A renormalized lower bound for the spin-½ XY chain

Each site n ∈ ℤ has a spin Sₙ of length ½ (ħ = 1), and

H = Σₙ [−SˣₙSˣₙ₊₁ − 0.25 SʸₙSʸₙ₊₁].

Bound the ground-state energy per site, e, by consistent marginals that a matrix-product tensor compresses.

Bounds are rounded outwards (lower ones down, upper ones up). Gaps come from the printed numbers.

Take the matrix-product state with A(↑) = [[4, 1], [−1, 0]] and A(↓) = [[−4, 1], [−1, 0]]. On the entries 11, 12, 22 of a symmetric M, its transfer map M → ΣAMAᵀ is [[32, 0, 2], [0, −2, 0], [2, 0, 0]], with leading eigenvalue 16 + 2√65 ≈ 32.12. Contracting with the fixed point [[0.941, 0], [0, 0.059]] (shown rounded) on both sides gives ⟨SˣₙSˣₙ₊₁⟩ = 0.24615 and ⟨SʸₙSʸₙ₊₁⟩ = 0.03089, so e ≤ −0.2538. Bond dimension χ = 16 gives e ≤ −0.253921. The best product state found has −0.250000, which puts the correlation energy at about 0.003921. Gaps to −0.253921, in brackets below, are fractions of that.

Minimizing the energy over density matrices of a window whose left and right marginals agree gives e ≥ −0.313 on 2 sites (15×), −0.2577 on 3 (96%), −0.2577 on 4 (96%), −0.25440 on 5 (12%), −0.25440 on 6 (12%), −0.253997 on 7 (1.9%) and −0.253997 on 8 (1.9%), the last in 8 s.

Beyond six sites, keep only ω = (1⊗W⊗1)ρ(1⊗W⊗1)ᵀ, of side 4χ², where W sends the inner spins to the product of their matrices: ↑↑ → [[15, 4], [−4, −1]], ↑↓ → [[−17, 4], [4, −1]], ↓↑ → [[−17, −4], [−4, −1]], ↓↓ → [[15, −4], [4, −1]], and so on. If R and L multiply in one more spin's matrix on the right and on the left, the next length's ω′ ⪰ 0 has tr_right ω′ = (1⊗R)ω(1⊗R)ᵀ and tr_left ω′ = (L⊗1)ω(L⊗1)ᵀ. The state is also averaged over the rotation by π about z and the rotation by π about x, which the six-site ρ must respect. The true state meets all these conditions whatever the tensor, so each entry below is a lower bound on e. A column ends when it stalls, closes the gap or grows costly.

sites | side of ρ | the tensor above | a χ = 3 tensor with energy −0.253921 | a χ = 4 tensor with energy −0.253921
8 | 256 | −0.253997 (1.9%), 0.07 s | −0.253997 (1.9%), 0.2 s | −0.253997 (1.9%), 2 s
12 | 4096 | −0.253969 (1.2%), 0.2 s | −0.253926 (0.13%), 0.9 s | −0.253925 (0.10%), 9 s
16 | 65536 | −0.253969 (1.2%), 0.3 s | −0.253924 (0.077%), 2 s | −0.253923 (0.051%), 17 s

Compression leaves a gap of 0.000002 at best in this table, 38 times smaller than the 0.000076 of eight full sites. A random χ = 2 tensor gives −0.25412 (5.1%) on 12 sites. Altogether −0.253923 ≤ e ≤ −0.253921. The lower bound comes from the table's entry for 16 sites and χ = 4, and the upper from the state with χ = 16, by separate certificates that are not printed.

uncertified mean | optimum on 16 sites, χ = 4 | a trial state of large χ
SˣₙSˣₙ₊₁ | 0.2460 | 0.2460
SʸₙSʸₙ₊₁ | 0.0315 | 0.0315